Contact forces on a line: energy bounds for AABB and AAABB with masses 2 : 3

Particles on a continuous line, at zero total momentum, have H = Σpᵢ²/2mᵢ − Σgᵢⱼ δ(xᵢ − xⱼ), with ħ = 1, masses m_A = 2 and m_B = 3, and couplings g_AA = 1, g_AB = 3 and g_BB = 0. Like particles are bosons. Bound the bottom E of the spectrum of AABB and AAABB, and test its stability.

Bounds given as decimals are rounded outwards (lower ones down, upper ones up), and decimal values of ε down. Percentages come from the printed numbers.

Pairs. If the kinetic energy is shared out as Σaᵢⱼpᵢⱼ², with pᵢⱼ conjugate to xᵢ − xⱼ, each attractive pair contributes at least −g²/4a. With μ the reduced mass, the naive a = 1/[2μ(N − 1)], for N particles, drops the pairs' overall motion, and Hall and Post's a = (mᵢ + mⱼ)/(2μΣm) does not. Their optimized version also mixes spectators' momenta into each pᵢⱼ (particles are numbered alphabetically). Percentages are gaps to the best upper bound, relative to its size.
For AABB, the attractive pairs AA and AB get a = (1/6, 5/36) and E ≥ −3/2 + 4 × (−81/5) = −663/10 (121%), or a = (1/5, 5/24) and E ≥ −5/4 + 4 × (−54/5) = −889/20 (48%). With p₁₂ = (p₁ − p₂)/2 and p₁₃ = (p₁ − p₃)/2 − (1/11)p₂ + (1/22)p₄, the shares can be a = (0.10987, 0.27931), rounded down, and E ≥ −34.50 (15%).
For AAABB, the attractive pairs AA and AB get a = (1/8, 5/48) and E ≥ 3 × (−2) + 6 × (−108/5) = −678/5 (149%), or a = (1/6, 25/144) and E ≥ 3 × (−3/2) + 6 × (−324/25) = −4113/50 (51%). With p₁₂ = (p₁ − p₂)/2 and p₁₄ = (p₁ − p₄)/2 − (4/33)(p₂ + p₃) − (1/66)p₅, the shares can be a = (0.09097, 0.2355), rounded down, and E ≥ −65.57 (20%).

Orderings. Cut space into the orderings of the particles, and split each contact's g into shares y and y′ for the two orderings that meet there. In one ordering, give the particles numbers u that step up by y from left to right. Completing the squares |∂ᵢΨ + 2mᵢuᵢΨ|², with Σmu shifted to 0, absorbs those shares and leaves the energy ε = −2[Σmu² − (Σmu)²/Σm], so E ≥ min ε. One choice is y = g/2. Another is Barta's, 2mᵢuᵢ = −∂ᵢ ln ψ for ψ = exp(−Σκᵢⱼ|xᵢ − xⱼ|) with κ = μg, and then ε is ψ's local energy. Mirror images are counted together.
For AABB, κ = 1 (AA), 18/5 (AB) and 0 (BB).
ordering | ε for y = g/2 | 2mu from ψ | its ε
AABB | −76/5 | −41/5, −31/5, 36/5, 36/5 | −437/10
ABAB | −279/5 | −41/5, 0, 1, 36/5 | −257/10
ABBA | −18 | −41/5, 0, 0, 41/5 | −1681/50
BAAB | −149/4 | −36/5, −1, 1, 36/5 | −889/50
Halving is limited by ABAB, where u = (0, 3/2, 3, 9/2) and E ≥ −2[171/2 − 24²/10] = −279/5 (86%). Barta's choice is limited by AABB, and gives E ≥ −437/10 (46%).
For AAABB, κ = 1 (AA), 18/5 (AB) and 0 (BB).
ordering | ε for y = g/2 | 2mu from ψ | its ε
AAABB | −26 | −46/5, −36/5, −26/5, 54/5, 54/5 | −1994/25
AABAB | −503/6 | −46/5, −36/5, 18/5, 2, 54/5 | −1418/25
AABBA | −94/3 | −46/5, −36/5, 18/5, 18/5, 46/5 | −298/5
ABAAB | −1739/24 | −46/5, −18/5, 0, 2, 54/5 | −1094/25
ABABA | −99 | −46/5, −18/5, 0, 18/5, 46/5 | −1166/25
BAAAB | −50 | −54/5, −2, 0, 2, 54/5 | −1022/25
Halving is limited by ABABA, where u = (0, 3/2, 3, 9/2, 6) and E ≥ −2[315/2 − 36²/12] = −99 (82%). Barta's choice is limited by AAABB, and gives E ≥ −1994/25 (46%).

Best shares. Maximizing min ε, with y + y′ ≥ g at each contact, is a convex problem, whose solution is rounded here. The last column compares its multipliers with the orderings' probabilities in the best one-term trial state, each rounded so that they add up to 1. For AABB:
ordering | y | ε | probability
AABB | 0.5, 2.25, 0 | −30.50 | 0.301 / 0.259
ABAB | 1.67, 0.75, 1.05 | −30.32 | 0.352 / 0.370
ABBA | 1.95, 0, 1.95 | −30.42 | 0.196 / 0.188
BAAB | 1.33, 0.5, 1.33 | −30.46 | 0.151 / 0.183
So E ≥ −30.50, and with six decimals in y, E ≥ −30.42 (1.4%, 0.06 s).
For AAABB:
ordering | y | ε | probability
AAABB | 0.5, 0.5, 2.47, 0 | −54.93 | 0.159 / 0.134
AABAB | 0.5, 1.9, 0.53, 1.17 | −54.96 | 0.197 / 0.192
AABBA | 0.5, 2.18, 0, 1.83 | −55.02 | 0.241 / 0.232
ABAAB | 1.4, 1.1, 0.5, 1.41 | −54.74 | 0.200 / 0.219
ABABA | 1.59, 0.82, 0.82, 1.59 | −54.54 | 0.127 / 0.132
BAAAB | 1.6, 0.5, 0.5, 1.6 | −54.92 | 0.076 / 0.091
So E ≥ −55.02, and with six decimals in y, E ≥ −54.87 (0.73%, 0.04 s).

Upper bounds. The state exp(−Σ c × gap between neighbours) is continuous if each rate c depends only on the two groups that the gap separates, and an ordering then has weight Π1/c, as does its mirror image.
For AABB, ψ has c = 41/5 (A|ABB), 36/5 (B|AAB), 72/5 (AA|BB) and 41/5 (AB|AB), and the weighted mean of its ε gives E ≤ −29.27. Rates (7.9, 8, 13, 9.1) give −29.80, and a sum of six such terms gives −30.00 (2.3 s).
For AAABB, ψ has c = 46/5 (A|AABB), 54/5 (B|AAAB), 82/5 (AA|ABB), 64/5 (AB|AAB) and 108/5 (BB|AAA), and the weighted mean of its ε gives E ≤ −53.76. Rates (9.1, 11, 16, 14, 20) give −54.19, and a sum of six such terms gives −54.47 (4.0 s).

Result. The same method bounds the fragments, whose energies are the break-up thresholds. For AABB, −30.42 ≤ E ≤ −30.00. The thresholds obey E(AAB) ≥ −13.54, E(ABB) ≥ −12.00, E(AB) + E(AB) ≥ −10.80 and E(BB) + E(AA) ≥ −0.50, so AABB is stable by at least 16. For AAABB, −54.87 ≤ E ≤ −54.47. The thresholds obey E(AABB) ≥ −30.42, E(AAAB) ≥ −24.85, E(AAB) + E(AB) ≥ −18.94 and E(ABB) + E(AA) ≥ −12.50, and the rest are no lower than the last, so AAABB is stable by at least 24.